An electron in an orthorhombic nanocrystal with 8 facets

In nm, the crystal is cut out by y ≤ 4, z ≤ 4 and x + z ≤ 6, with their images under all sign changes. Bound the lowest eigenvalue λ of the continuum −∇² with hard walls, and the confinement energy 38.1λ/m meV for an effective mass of m = 0.1 electron masses.

Bounds are rounded outwards (lower ones down, upper ones up). Gaps, percentages and energies in meV come from the printed bounds.

facet | copies | corners | area | distance from (0, 0, 0) | copies×area/distance
y = 4 | 2 | (−2, 4, −4), (−6, 4, 0), (−2, 4, 4), (2, 4, 4), (6, 4, 0), (2, 4, −4) | 64 | 4 | 32
z = 4 | 2 | (−2, −4, 4), (2, −4, 4), (2, 4, 4), (−2, 4, 4) | 32 | 4 | 16
x + z = 6 | 4 | (6, −4, 0), (6, 4, 0), (2, 4, 4), (2, −4, 4) | 32√2 | 3√2 | 128/3

The volume is 512/3 + 256/3 + 256 = 512, and a ball of that volume has a lower level (Faber–Krahn), so λ ≥ 0.4007. A trial state that is constant on scaled copies of the surface gives λ ≤ π²Σ(area/distance)/(3×volume) ≈ π²×90.667/(3×512.00), at most 0.5826.

The section at height z or −z has the area S = 96 − 16z for 0 ≤ z ≤ 4. By Faber–Krahn in the plane it costs at least V = (2.4048255…)²π/S, so the lowest level of −f″ + Vf is a lower bound. With each slab's least V, integrate −f″ + Vf = 0.389f downwards from f(4) = 0:

down to z | largest S | V ≥ | −f′/f
3.75 | 36.00 | 0.504 | 4.01
3.5 | 40.00 | 0.454 | 2.01
3.25 | 44.00 | 0.412 | 1.34
3 | 48.00 | 0.378 | 1.00
2.75 | 52.00 | 0.349 | 0.794
2.5 | 56.00 | 0.324 | 0.649
2.25 | 60.00 | 0.302 | 0.539
2 | 64.00 | 0.283 | 0.452
1.75 | 68.00 | 0.267 | 0.378
1.5 | 72.00 | 0.252 | 0.314
1.25 | 76.00 | 0.239 | 0.256
1 | 80.00 | 0.227 | 0.203
0.75 | 84.00 | 0.216 | 0.152
0.5 | 88.00 | 0.206 | 0.102
0.25 | 92.00 | 0.197 | 0.052
0 | 96.00 | 0.189 | 0.0020

With no node and f still growing at the middle, λ ≥ 0.389. Among states even under x → −x, y → −y and z → −z, Liu's Crouzeix–Raviart bound (9213 faces) puts the first two levels above 0.430 and 1.17. Given the second, Lehmann–Goerisch turns each Ritz upper bound into a lower one, here with polynomials on 54 tetrahedra:

degree | functions | lower | upper | gap/upper | time
2 | 73 | 0.4513 | 0.4584 | 1.5% | 20 ms
3 | 243 | 0.45388 | 0.45415 | 0.059% | 60 ms
4 | 574 | 0.453977 | 0.454016 | 0.0086% | 80 ms
6 | 1935 | 0.4539933 | 0.4539988 | 0.0012% | 0.4 s

With 0.4539933 ≤ λ ≤ 0.4539988, the energy is 172.971 to 172.974 meV, of which Faber–Krahn proves 88% and the slices 86%. The lowest level that is odd under x → −x lies in [0.842985, 0.843047], by the same method, so it is 148.20 to 148.23 meV higher. The lowest level that is odd under y → −y lies in [0.91656, 0.91667], by the same method, so it is 176.23 to 176.28 meV higher. The lowest level that is odd under z → −z lies in [0.98159, 0.98187], by the same method, so it is 201.01 to 201.13 meV higher.